Weighted Anderson clusters for the spin-1 Heisenberg chain of linked squares

Each cell n ∈ ℤ has spins aₙ, bₙ, cₙ and dₙ of length 1 (ħ = 1), and

H = Σₙ [aₙ·bₙ + aₙ·cₙ + bₙ·dₙ + cₙ·dₙ + dₙ·aₙ₊₁].

Bound the ground-state energy per cell, e, by sharing each coupling among its copies in a finite cluster, equally and then optimally.

Gaps and percentage ranges come from the printed, rounded bounds, and the ranges are rounded outwards (lower ends down, upper ends up).

If the translates of K add up to H, then e is at least K's lowest level. All bounds are verified and rounded outwards. On the consecutive sites a₁, b₁, c₁, d₁, a₂, b₂ (written a₁…b₂), equal shares give

K = (1/2) (a₁·b₁ + a₂·b₂) + a₁·c₁ + b₁·d₁ + c₁·d₁ + d₁·a₂.

The lowest sectors of K begin at −6.9881 for total spin 0 (15 multiplets), −6.676 for 1 (36), −5.916 for 2 (40) and −4.643 for 3 (29). So e ≥ −6.989.

The lowest multiplet has ⟨a₁·b₁⟩ = −1.33 and ⟨a₂·b₂⟩ = −1.70. To first order, moving part of a positive coupling to a copy with a higher mean raises the level. Optimizing and rounding gives

K = a₁·b₁ + a₁·c₁ + b₁·d₁ + c₁·d₁ + d₁·a₂.

The lowest sectors of K begin at −6.871 for total spin 0, −6.871 for 1, −6.871 for 2 and −5.378 for 3. So e ≥ −6.871. These shares leave b₂ out altogether.

Matrix-product states of bond dimension χ give e ≤ −5.946 (χ = 2), −6.404 (χ = 4), −6.482 (χ = 8), −6.516 (χ = 16) and −6.518 (χ = 32 to 48). For 8 of the 14 clusters tried, picked by their results, the table has the lower bound with equal shares, that level's total spin, and the bound with optimized shares. A gap is the distance to −6.518 as a fraction of |e| ≈ 6.518.

cluster | spins | states | equal shares | total spin | gap | optimized | gap | time
a₁…a₂ | 5 | 243 | −6.871 | 1 | 5.4% | −6.871 | 5.4% | 0.02 s
a₁…b₂ | 6 | 729 | −6.989 | 0 | 7.2% | −6.871 | 5.4% | 0.04 s
b₁…c₂ | 6 | 729 | −6.796 | 0 | 4.3% | −6.796 | 4.3% | 0.02 s
c₁…d₂ | 6 | 729 | −6.989 | 0 | 7.2% | −6.871 | 5.4% | 0.04 s
d₁…a₃ | 6 | 729 | −6.644 | 2 | 1.9% | −6.644 | 1.9% | 0.02 s
c₁…a₃ | 7 | 2187 | −6.835 | 1 | 4.9% | −6.644 | 1.9% | 0.09 s
b₁…a₃ | 8 | 6561 | −6.744 | 0 | 3.5% | −6.644 | 1.9% | 0.2 s
a₁…a₃ | 9 | 19683 | −6.705 | 1 | 2.9% | −6.590 | 1.1% | 0.7 s

So −6.590 ≤ e ≤ −6.518. The lower bound comes from the row a₁…a₃, whose shares are listed below. The cluster c₁…d₂, which cuts a₁·c₁, b₁·d₁ on the left and d₂·a₃ on the right, leaves an optimized gap of 0.353, which is 2.8 times the 0.126 of d₁…a₃, which cuts b₁·d₁, c₁·d₁ on the left and a₃·b₃, a₃·c₃ on the right. On c₁…a₃ optimizing gains 0.191. With the rest kept equal, reweighting cₙ·dₙ alone recovers over 99.9% of the unrounded gain; dₙ·aₙ₊₁ alone, 15% (separate gains need not add up).

On a₁…a₃, the rounded shares below, listed from left to right, prove e ≥ −6.590. At the optimum, some state of the lowest level gives all copies of a term one mean. The means are uncertified.

term | copies' means at equal shares | new shares | common mean at the optimum | trial state
aₙ·bₙ | −1.49, −1.38 | 0.11, 0.89 | −1.390 | −1.389
aₙ·cₙ | −1.49, −1.38 | 0.11, 0.89 | −1.390 | −1.389
bₙ·dₙ | −1.39, −1.28 | 0.52, 0.48 | −1.380 | −1.389
cₙ·dₙ | −1.39, −1.28 | 0.52, 0.48 | −1.380 | −1.389
dₙ·aₙ₊₁ | −0.97, −1.37 | 0.77, 0.23 | −1.048 | −0.963

The classical energy is −5, so fluctuations deepen it by 30.3 to 31.8%. Linear spin-wave theory gives −6.3913, above [−6.590, −6.518].

With coupling J on dₙ·aₙ₊₁, the cluster a₁…b₂ has these rounded best shares. The upper bounds use χ ≤ 16.

J | equal-share bound | shares of aₙ·bₙ | e ≥ | e ≤
0.25 | −6.332 | 1, 0 | −6.072 | −6.033
0.5 | −6.482 | 1, 0 | −6.271 | −6.134
1.5 | −7.642 | 1, 0 | −7.595 | −7.062
2 | −8.372 | 0.75, 0.25 | −8.358 | −7.702